14 spin-polarized fermions on Haldane's sphere at 2l = 21 with Gaussian repulsion in the n = 2 level

N = 14 spin-polarized fermions share the 22 orbitals of one Landau level on a sphere, a finite shell with l = 21/2. That is the value 2l = (3/2) N of the conjugate Laughlin ν = 2/3 state. With n_m the number of pairs of angular momentum 2l − m (m odd), and Haldane's pseudopotentials V_m as coefficients,
H = 0.633 n₁ + 0.545 n₃ + 0.47 n₅ + 0.409 n₇ + 0.358 n₉ + 0.317 n₁₁ + 0.285 n₁₃ + 0.261 n₁₅ + 0.244 n₁₇ + 0.234 n₁₉ + 0.229 n₂₁.
These are the rounded values for exp(−r²/18) in the n = 2 Landau level, with r the chord in magnetic lengths ℓ and radius √(17/2). There is no neutralizing background. Bound the ground-state energy E.

Bounds are rounded outwards (lower ones down, upper ones up), and the certificate's constant down. Gaps come from the printed numbers, and the shares of the excess are rounded to sum to 100%.

The 11 numbers n_m ≥ 0 sum to 91. Spread evenly over the pair states they give 39.7599, the mean energy of all 319,770 states. The occupations 1111100000011111111100 of the L_z orbitals give E ≤ 39.2142. An unrestricted determinant (0.2 s) gives E ≤ 39.1615. The best vector in 8,512 occupation states (3 s) gives E ≤ 39.0727. Gaps to the best upper bound are given as shares of the 0.6872 gained below that mean.

Minimizing ⟨H⟩ over mean n_m, under conditions that every state obeys, bounds E from below. The rank-k density multipole has the square G_k = 14 + 2 Σ R_k(m) n_m ≥ 0, where the 6j symbol in R_k(m) = 22(−1)^m{21/2 21/2 21−m; 21/2 21/2 k} makes it a polynomial in x = (21 − m)(22 − m)/241.5 − 1: R₁ = x, R₂ = (483 x² + 2 x − 161)/320. The eight holes form h_m = n_m − (3/11) w_m ≥ 0 pairs in a channel of w_m states, so n₁ ≥ 123/11, n₃ ≥ 111/11, n₅ ≥ 9 and so on.
With G₁ alone, the minimum 38.3760 has n₅ = 588/31 and n₇ ≈ 72.03, where R₁ ≈ 0.126, −0.130 and G₁ = 0. Dually, with rounded multipliers, every V_m ≥ 0.4399 + 0.2376 R₁, and Σ R_k n_m ≥ −7, so E ≥ 91·0.4399 − 7·0.2376 ≥ 38.3677.
With G₁ and G₂ alone, the minimum 39.0403 has n₁ ≈ 21.02, n₅ ≈ 23.20 and n₁₁ ≈ 46.78, where R₂ ≈ 0.326, −0.478, −0.059 and G₁ = G₂ = 0. Dually, again with rounded multipliers, every V_m ≥ 0.4489 + 0.2403 R₁ + 0.0196 R₂, so E ≥ 91·0.4489 − 7·0.2599 ≥ 39.0306.
With G₁, …, G₄ alone, the minimum 39.0417 has n₁ ≈ 15.54, n₅ ≈ 41.47, n₁₁ ≈ 0.858 and n₁₃ ≈ 33.13, where R₄ ≈ −0.362, 0.310, −0.349, −0.421 and G₁ = G₂ = G₄ = 0.
With G₁, …, G₆ alone, the minimum 39.0424 has n₁ ≈ 17.11, n₅ ≈ 35.78, n₁₁ ≈ 20.06, n₁₃ ≈ 16.16 and n₂₁ ≈ 1.90, where R₆ ≈ −0.432, −0.168, 0.308, −0.103, 1.000 and G₁ = G₂ = G₄ = G₆ = 0.
Each row gives the bound, and the multipole that its minimum violates most, both from unrounded n_m.
conditions | E ≥ | gap | worst multipole | time
G_k, k ≤ 1 | 38.3760 | 101% | G₂ = −73 | <1 ms
G_k, k ≤ 2 | 39.0403 | 4.7% | G₇ = −40 | <1 ms
G_k, k ≤ 3 | 39.0403 | 4.7% | G₇ = −40 | <1 ms
G_k, k ≤ 4 | 39.0417 | 4.5% | G₇ = −34 | <1 ms
G_k, k ≤ 5 | 39.0417 | 4.5% | G₇ = −34 | <1 ms
G_k, k ≤ 6 | 39.0424 | 4.4% | G₇ = −40 | 1 ms
G_k, k ≤ 8 | 39.0543 | 2.7% | G₁₂ = −18 | 2 ms
G_k, k ≤ 10 | 39.0543 | 2.7% | G₁₂ = −18 | 2 ms
G_k, k ≤ 12 | 39.0561 | 2.4% | G₁₇ = −0.92 | 2 ms
G_k, k ≤ 16 | 39.0561 | 2.4% | G₁₇ = −0.92 | 3 ms
G_k, k ≤ 20 | 39.0561 | 2.4% | all ≥ 0 | 4 ms
all G_k, holes | 39.0609 | 1.7% | all ≥ 0 | 5 ms
Onsager's choice, subtracting the potential's own multipole expansion, gives 39.0324 (gap 5.9%).

A rounded certificate for the full linear program subtracts
0.12016 G₁ + 0.00977 G₂ + 0.00027 G₇ + 0.00001 G₁₃ + 0.0004 h₃ + 0.00042 h₇ + 0.00022 h₁₇ + 0.00128 h₁₉ + 0.00116 h₂₁
from H, leaving the constant −1.812980 and pair energies ≥ 0.449156. So E ≥ 91·0.449156 − 1.812980 ≥ 39.0602. The best trial state's excess of 0.0125 over that sits, by unrounded values, in G₂ (33%), h₃ (23%), G₇ (18%), h₇ (11%) and h₁₉ (6%), with the other 9% in smaller terms. The unrounded certificate, which isn't printed, proves the stronger 39.0609.

For cubic O, O†O + OO† has no three-body part, so it constrains the n_m too. Its positivity for O = a†a†a† (T1: 27 blocks up to 4×4, 40 ms) leaves the bound as it is. Adding O = a†a†a (T2: 31 blocks up to 11×11, 70 ms) gives 39.0695 (gap 0.47%). In all, 39.0695 ≤ E ≤ 39.0727, with the lower bound from the run with T2, whose own certificate isn't printed.

The mean n_m for m ≤ 19 at each optimum, and the structure factor from all the unrounded n_m (uncertified):
m | x | spread evenly | linear program | + T1, T2 | best trial
1 | 0.74 | 16.15 | 13.63 | 13.32 | 11.51
3 | 0.42 | 14.58 | 10.09 | 12.90 | 17.21
5 | 0.13 | 13.00 | 22.56 | 16.68 | 14.54
7 | −0.13 | 11.42 | 7.91 | 11.58 | 11.33
9 | −0.35 | 9.85 | 9.77 | 10.09 | 9.51
11 | −0.54 | 8.27 | 8.51 | 8.62 | 8.40
13 | −0.70 | 6.70 | 6.32 | 6.80 | 7.12
15 | −0.83 | 5.12 | 8.12 | 5.13 | 5.47
17 | −0.92 | 3.55 | 2.45 | 3.71 | 3.63
19 | −0.98 | 1.97 | 1.36 | 1.76 | 1.92
G_k/14 for k = 1, …, 12, linear program: 0, 0, 0.45, 0.70, 1.10, 0, 0, 0.38, 1.01, 1.19, 0.20, 0.07.
+ T1, T2: 0.00, 0.03, 0.47, 0.70, 0.66, 0.38, 0.32, 0.47, 0.66, 0.59, 0.41, 0.29.
Best trial: 0.00, 0.03, 0.21, 0.57, 0.90, 0.73, 0.59, 0.49, 0.39, 0.33, 0.28, 0.27.

Adding ⟨H⟩ ≤ 39.0728 (just above the upper bound) and extremizing each quantity proves that every ground state has 11.18 ≤ ⟨n₁⟩ ≤ 15.79, 10.09 ≤ ⟨n₃⟩ ≤ 19.04, 2.60 ≤ ⟨G₅⟩ ≤ 17.45 and G₁ ≤ 0.0269. As L(L + 1) = 120.75 G₁, its angular momentum is L ≤ 1, out of a possible 56.